A particle in a floor plan of 15 rectangles

· A B C ·
D E F G ·
H I J · ·
K L M N O

The columns are 3, 2, 3, 3 and 3 wide, and the rows, from the top, 3, 1, 4 and 2 high. Bound the lowest eigenvalue λ of the continuum −∇² in the lettered region, with ψ = 0 on its walls. Is the five-point finite-difference eigenvalue a bound here?

Bounds are rounded outwards (lower ones down, upper ones up). Gaps and percentages come from the printed bounds.

Enlarging the region lowers λ, so the enclosing 14×10 box gives λ ≥ π²(1/196 + 1/100) ≥ 0.1490. Rounding it into a disc of the same area 95 also lowers it (Faber–Krahn), so λ ≥ 2.4048²π/95 ≥ 0.1912. Along a wall-to-wall chord of length ℓ, the kinetic energy is at least π²/ℓ² per unit probability. Summed over the axis-parallel chords through a point, 1/ℓ² is 1/196 + 1/100 = 37/2450 in L and M; 1/121 + 1/100 = 221/12100 in E and F; 1/196 + 1/49 = 5/196 in K; 1/100 + 1/64 = 41/1600 in A, B, I and J; 1/121 + 1/49 = 170/5929 in D; 1/64 + 1/49 = 113/3136 in H; and no less in C, G, N and O. So λ ≥ 37π²/2450 ≥ 0.1490.

The inscribed 8×7 rectangle DEFHIJKLM gives λ ≤ 113π²/3136 ≤ 0.3557. A better trial state mixes the normalized ground states of three rectangles, each extended by zero: u₁ on DEFHIJKLM (8×7, level 0.3557), u₂ on ABEFIJLM (5×10, level 0.4935) and u₃ on ABCEFG (8×4, level 0.7711). Where they overlap, (∫uᵢuⱼ, ∫∇uᵢ·∇uⱼ) is (0.644, 0.164) for u₁u₂; (0.0113, −0.0618) for u₁u₃; (0.347, 0.0880) for u₂u₃. These are rounded to the safe side, and ψ = 10u₁ + 3u₂ + 2u₃ has ∫ψ² ≥ 156.256 and ∫|∇ψ|² ≤ 51.5199, so λ ≤ 0.3298.

Hersch's method gives each shared edge its own number p, and adds p∫ψ² over that edge to the energy on one side and −p∫ψ² on the other, which changes nothing in total. Each rectangle then separates into intervals with these Robin coefficients at their ends (∞ at walls), and λ is at least the lowest rectangle's level. The table gives each interval's two coefficients and its ground state, with rounded constants and coordinates measured within the rectangle, and adds up the exact levels, each rounded down.

rectangle | x ends: ground state | y ends: ground state | level ≥
A | (∞, −0.11): sin(0.708x) | (−0.52, ∞): sinh(0.457(3−y)) | 0.501 − 0.209 = 0.292
B | (0.11, 0.49): cos(0.391x − 0.27) | (−0.18, ∞): sin(0.374(3−y)) | 0.152 + 0.139 = 0.291
C | (−0.49, ∞): sinh(0.415(3−x)) | (0.36, ∞): sin(0.685(3−y)) | −0.173 + 0.469 = 0.296
D | (∞, −0.78): sinh(0.764x) | (−0.69, ∞): sin(0.935(1−y)) | −0.585 + 0.874 = 0.289
E | (0.78, −0.03): sin(0.479x + 0.55) | (−0.3, 0.52): sin(0.244(1−y) + 0.44) | 0.229 + 0.059 = 0.288
F | (0.03, 1.18): sin(0.430(3−x) + 0.35) | (−0.06, 0.18): cos(0.324y + 0.18) | 0.185 + 0.104 = 0.289
G | (−1.18, ∞): sinh(1.18(3−x)) | (∞, −0.36): sin(1.30y) | −1.388 + 1.692 = 0.304
H | (∞, −0.23): sin(0.312x) | (0.41, 0.69): sin(0.439(4−y) + 0.57) | 0.097 + 0.192 = 0.289
I | (0.23, 0.09): cos(0.385x − 0.54) | (0.4, 0.3): cos(0.374y − 0.82) | 0.147 + 0.139 = 0.286
J | (−0.09, ∞): sin(0.459(3−x)) | (0.35, 0.06): cos(0.278y − 0.90) | 0.210 + 0.077 = 0.287
K | (∞, −0.15): sin(0.405x) | (∞, −0.41): sin(0.361y) | 0.164 + 0.130 = 0.294
L | (0.15, 0.17): cos(0.390x − 0.37) | (∞, −0.4): sin(0.380y) | 0.151 + 0.144 = 0.295
M | (−0.17, 1.47): sin(0.279(3−x) + 0.19) | (∞, −0.35): sin(0.460y) | 0.077 + 0.211 = 0.288
N | (−1.47, 1.47): exp(−1.47x) | (∞, ∞): sin(πy/2) | −2.161 + 2.467 = 0.306
O | (−1.47, ∞): sinh(1.47(3−x)) | (∞, ∞): sin(πy/2) | −2.160 + 2.467 = 0.307

Hence λ ≥ 0.286, set by I. Subdividing tightens this. Each row below uses the optimal p on its grid for the lower bound, and Rayleigh–Ritz with piecewise biquadratic functions for the upper one. Graded parts grow as 1:3:5:… from both ends.

parts per side | numbers p | functions | lower | upper | gap/upper | time
1 | 20 | 41 | 0.289 | 0.305 | 5.2% | 10 ms
2 equal | 100 | 201 | 0.2952 | 0.3023 | 2.3% | 20 ms
4 equal | 440 | 881 | 0.2986 | 0.3017 | 1.0% | 40 ms
8 equal | 1840 | 3681 | 0.3001 | 0.3015 | 0.46% | 0.2 s
8 graded | 1840 | 3681 | 0.30065 | 0.30137 | 0.24% | 0.2 s
16 graded | 7520 | 15041 | 0.30114 | 0.30135 | 0.070% | 0.9 s

The certificate's 0.286 closes 86% of the gap between Faber–Krahn's 0.1912 and the upper bound 0.30135.

On a box, the five-point Laplacian always underestimates λ. On this region it gives, in floating point:

spacing | inner points | eigenvalue | verdict
1/2 | 327 | 0.30368 | too high
1/3 | 775 | 0.30286 | too high
1/4 | 1413 | 0.30244 | too high
1/6 | 3259 | 0.30202 | too high
1/8 | 5865 | 0.30182 | too high
1/12 | 13357 | 0.30163 | too high

So it is not a lower bound here.